Free energy of the spin-½ transverse-field Ising antiferromagnet on the honeycomb lattice with two types of bond at T = 3/2

The infinite honeycomb lattice has sites A and B in each cell (x,y). With a bare letter meaning cell 0, the bonds of type 1 are the translates of A–B and A–B(−1,0); those of type 2 are the translates of A–B(0,−1). Each site has Pauli matrices X, Y, Z, and H is the sum of XᵢXⱼ over bonds of type 1, (1/2) XᵢXⱼ over bonds of type 2 and −3 Zᵢ over sites. Bound f = −T ln tr e^(−H/T) per site.

Bounds are rounded outwards (lower ones down, upper ones up). Gaps and their scale Δ come from the printed numbers, and Δ is rounded up.

Cover the lattice with copies of a tile of N sites. The product of their Gibbs states gives Nf ≤ −T ln tr e^(−H_tile/T) + ⟨cut bonds⟩ (Gibbs–Bogoliubov).

The tile 1 = A, 2 = B has these levels.
even number of ↓: on ↑↑, ↓↓, [−6, 1; 1, 6] gives −√37, √37
odd number of ↓: on ↑↓, ↓↑, [0, 1; 1, 0] gives −1, 1
The trace is e^(4.05518) + e^(2/3) + e^(−2/3) + e^(−4.06) ≈ 60.174, and the cut bonds average zero, so f ≤ −3.0729.

The tile 1 = A, 2 = B, 3 = A(1,0), 4 = B(1,0), repeated by (2,0) and (0,1), has these levels.
even number of ↓: the characteristic polynomial has the factor E⁶ − 155E⁴ + 739E² − 9, and the levels are −12.251, −2.216, −1, −0.110, 0.110, 1, 2.216, 12.251
odd number of ↓: −7.789, −6.678, −5.462, −4.572, 4.572, 5.462, 6.678, 7.789
With them unrounded, the trace is e^(8.1670) + e^(5.192) + e^(4.45) + e^(3.64) + e^(3.05) + … ≈ 3857, so f ≤ −3.0966.

These are the bounds from the tiles found to keep the most squared coupling, with times that leave out that search.
N | bonds kept | f ≤ | time
2 | 1 of 3 | −3.0729 | <0.01 s
4 | 3 of 6 | −3.0966 | <0.01 s
6 | 5 of 9 | −3.1045 | <0.01 s
8 | 7 of 12 | −3.1084 | 0.03 s
10 | 9 of 15 | −3.1108 | 0.2 s

Now order the sites by y, then x, then letter. Give each a shield, a few earlier sites, and let h be its bonds to earlier sites plus its field. By strong subadditivity, f is at least the mean over sites of ⟨h⟩ − T[S(site and shield) − S(shield)]. Each term alone is at least −T ln λmax(R), where R is e^(−h/T) traced over the site.
A has the earlier neighbours B(−1,0), B(0,−1), and R has eigenvalues 7.727 (×2), 9.463 (×2). Its shield then grows by B(1,−1), B(2,−1).
B has the earlier neighbour A, and R = 8.355. Its shield then grows by B(1,−1), B(2,−1), B(−1,0).
So −(3/4) ln(9.463 × 8.355) gives f ≥ −3.28. The Markov entropy decomposition instead minimizes that mean over density matrices that agree wherever their images under H's symmetries overlap, with shields grown to k sites. Its gap to the best tiling's f ≤ −3.1108 is given relative to Δ = 2.10, the most that the best lower bound lets f lie below −T ln 2.
k | unknown averages | f ≥ | gap/Δ | time
1 | 17 | −3.1534 | 2.0% | 0.08 s
2 | 27 | −3.1424 | 1.5% | 0.08 s
3 | 113 | −3.1396 | 1.4% | 0.2 s
4 | 440 | −3.1369 | 1.2% | 1 s

These are some uncertified averages in the density matrices that attain those bounds, with a dash where none of them holds the sites.
average | k = 1 | k = 2 | k = 4
⟨XX⟩ on A, B | −0.229 | −0.216 | −0.201
⟨XX⟩ on A, B(0,−1) | −0.187 | −0.135 | −0.115
⟨Z⟩ on A | 0.906 | 0.915 | 0.919
⟨XX⟩ on B(−1,0), B(0,−1) | 0.268 | 0.092 | 0.038
⟨XX⟩ on A, B(1,−1) | – | −0.186 | −0.026

For comparison, the high-temperature series −T ln 2 − (81/16)T⁻¹ + (1307/128)T⁻³ is no bound. It is set beside the bounds on f here.
T | k = 3 ≥ | tiles ≤ | series
6 | −4.960 | −4.943 | −4.955
3 | −3.494 | −3.469 | −3.389
3/2 | −3.140 | −3.110 | −1.389
3/4 | −3.119 | −3.076 | 16.934
3/8 | −3.141 | −3.075 | 179.870